Weighted clusters for a Kitaev–Heisenberg–Γ-type model on a three-coordinated trigonal net, K = (−1, −1), J = 0.5, Γ = −0.3

Spins 1/2 with Pauli matrices σ = (X, Y, Z) sit on an infinite three-coordinated trigonal net. Its 3D cell has six sites (A1 to A6), and A6(0,1,−1) is A6 shifted by (0,1,−1) cells. Each cell's nine bonds form two symmetry classes:
class 1, K₁ = −1: x-bond A1–A2; y-bond A3–A5; z-bond A4–A6 (making dimers)
class 2, K₂ = −1: x-bonds A3–A4, A5–A6(0,1,−1); y-bonds A1–A4(1,0,0), A2–A6(0,1,0); z-bonds A1–A3, A2–A5(1,0,1) (making chains)
H = Σ K σᵞᵢσᵞⱼ + J Σ σᵢ·σⱼ + Γ Σ (σᵅᵢσᵝⱼ + σᵝᵢσᵅⱼ) counts each bond once, with J = 0.5 and Γ = −0.3. Here γ is the bond's own axis, and α and β are the other two. Bound the ground-state energy per site, e.

Bounds are rounded outwards (lower ones down, upper ones up). Gaps and percentages come from the printed numbers.

Let k₁, k₂ be the means of ⟨σᵞσᵞ⟩ over each class, c₁, c₂ those of ⟨σ·σ⟩ over each class and g₁, g₂ those of ⟨σᵅσᵝ + σᵝσᵅ⟩ over each class. Then e = −0.5 k₁ − k₂ + 0.25 c₁ + 0.5 c₂ − 0.15 g₁ − 0.3 g₂. A symmetry that permutes the bonds' axes permutes X, Y and Z with them, by a rotation that includes time reversal if the permutation is odd. One bond is diagonal in Bell states, with levels −0.5, 1.5, 0.1, −1.1. Term by term, e ≥ −(3/2) × 1.1 = −1.6500.

Any state bounds e from above. These repeat a unit along the given cell vectors, perhaps with commuting or disjoint gates on top, so that interval arithmetic can evaluate them on the infinite lattice.
optimized unit | repeated by | e ≤
18 unentangled spins | (1,0,0) (1,−1,3) (0,1,0) | −0.8008
six spins with 9 commuting gates exp(−iθSᶻSᶻ), one a bond, in local axes | (1,0,0) (0,1,0) (0,0,1) | −0.9064
one 12-site cluster | (1,0,1) (1,−1,0) (0,1,−1) | −0.8896
one 12-site cluster joined by three 4-site gates | (1,0,1) (1,−1,0) (0,1,−1) | −0.9212

For Anderson's cluster bound, spread one cell's total couplings, −3 for k₁, −6 for k₂, 1.5 for c₁, 3 for c₂, −0.9 for g₁ and −1.8 for g₂, over the matching terms in a cluster, to make an operator W. Averaged over its symmetry copies, ⟨W⟩ = 6e in the ground state, so e ≥ λ/6 for its lowest eigenvalue λ. The weights can be tuned, and other terms added with weights that cancel over equivalent places, since neither changes that average. These are four of 26 clusters tried with tuned weights, each the best trade-off of bound and simplicity in its size range, except III, picked as a weaker contrast:
I, a class-2 bond with its four neighbours: A3, A4, A1, A1(−1,0,0), A5, A6
II, A1 with its three neighbours and four further sites: A1, A2, A3, A4(1,0,0), A4, A3(1,0,0), A5, A6(1,0,0)
III, an octagon: A1, A2, A6(0,1,0), A5(0,0,1), A2(−1,0,0), A1(−1,0,0), A4, A3
IV, A1 with its three neighbours and six further sites: A1, A2, A3, A4(1,0,0), A4, A3(1,0,0), A5, A6(1,0,0), A6(0,1,0), A5(1,0,1)

The table has certified lower bounds on e, with the number of free weights in brackets. The gap is from a row's best bound to the best trial state's energy, relative to that energy's magnitude, 0.9212.
cluster | sites | bonds by class | equal weights | tuned weights | added pair terms | gap | seconds
I | 6 | 2+3 | −1.0797 | −1.0574 (3) | −1.0234 (28) | 11% | 1
II | 8 | 3+4 | −1.0541 | −1.0306 (6) | −1.0012 (71) | 8.7% | 13
III | 8 | 2+6 | −1.1155 | −1.1047 (3) | −1.0727 (16) | 16% | 0.5
IV | 10 | 3+6 | −1.0464 | −1.0086 (9) | not run | 9.5% | 4
On II, tuned weights close 18% of the gap from −1.0541 and added pair terms 22%. The 6 sites of I beat the 8 of III by 0.0493.

Number the sites of IV from 1 to 10. Each row's terms share its weight evenly.
for | terms | equal weight | mean in a ground state of that W | tuned weight
k₁ | 1–2 | −1 | 0.425 | −2
k₁ | 3–7, 4–8 | −2 | 0.547 | −1
k₂ | 1–3, 1–4 | −2 | 0.425 | −4.01
k₂ | 2–9, 2–10 | −2 | 0.547 | −0.99
k₂ | 3–5, 4–6 | −2 | 0.547 | −1
c₁ | 1–2 | 0.5 | 0.182 | 0.98
c₁ | 3–7, 4–8 | 1 | 0.191 | 0.52
c₂ | 1–3, 1–4 | 1 | 0.182 | 1.96
c₂ | 2–9, 2–10 | 1 | 0.191 | 0.52
c₂ | 3–5, 4–6 | 1 | 0.191 | 0.52
g₁ | 1–2 | −0.3 | 0.815 | −0.46
g₁ | 3–7, 4–8 | −0.6 | 1.017 | −0.44
g₂ | 1–3, 1–4 | −0.6 | 0.815 | −0.92
g₂ | 2–9, 2–10 | −0.6 | 1.017 | −0.44
g₂ | 3–5, 4–6 | −0.6 | 1.017 | −0.44
Equal weights let k₂ be 0.425 on 1–3 but 0.547 on the equivalent 2–9. Tuning gives these two terms the weights −2.0 and −0.50, and both means become 0.487 in a mixture of the tuned W's lowest states. With these rounded weights, interval Cholesky factorization proves W ≥ −6.0515, so e ≥ −1.0086.

The best lower bound is the table's entry for II with added pair terms, whose certificate isn't printed. So −1.0012 ≤ e ≤ −0.9212, which is 0.1204 to 0.2004 below the unentangled state's −0.8008. Diagonalizing 12 sites with periods (1,0,1) (1,−1,0) (0,1,−1) gives an uncertified −0.9633.
uncertified mean | optimum of cluster II | best trial state | difference × coefficient in e
k₁ | 0.4260 | 0.4463 | −0.0102
k₂ | 0.5072 | 0.4466 | 0.0606
c₁ | 0.0676 | 0.1932 | 0.0314
c₂ | 0.2802 | 0.2122 | −0.0340
g₁ | 0.9866 | 0.8986 | 0.0132
g₂ | 0.9665 | 0.9038 | 0.0188
The last column adds up to 0.0798, which differs from cluster II's gap of 0.0800 owing to rounding.

Retuning cluster II, without added terms, at other values of Γ gives these bounds, beside some of its uncertified means:
Γ | e ≥ | g₁ | g₂
−0.9 | −1.9394 | 1.07 | 1.04
−0.7 | −1.6265 | 1.04 | 1.03
−0.5 | −1.3203 | 0.99 | 1.01
−0.1 | −0.8059 | −0.16 | 0.85
0.1 | −0.7955 | 0.03 | −0.67
0.5 | −1.2740 | −1.00 | −0.99
Used as a trial state at another Γ, the original ground state has energy e + (0.5 g₁ + g₂)(Γ + 0.3), which can't be below that row's bound. Since e ≤ −0.9212, Γ = −0.1 gives 0.5 g₁ + g₂ ≥ (−0.8059 + 0.9212)/0.2 ≥ 0.576 and Γ = −0.9 gives 0.5 g₁ + g₂ ≤ (−1.9394 + 0.9212)/(−0.6) ≤ 1.697.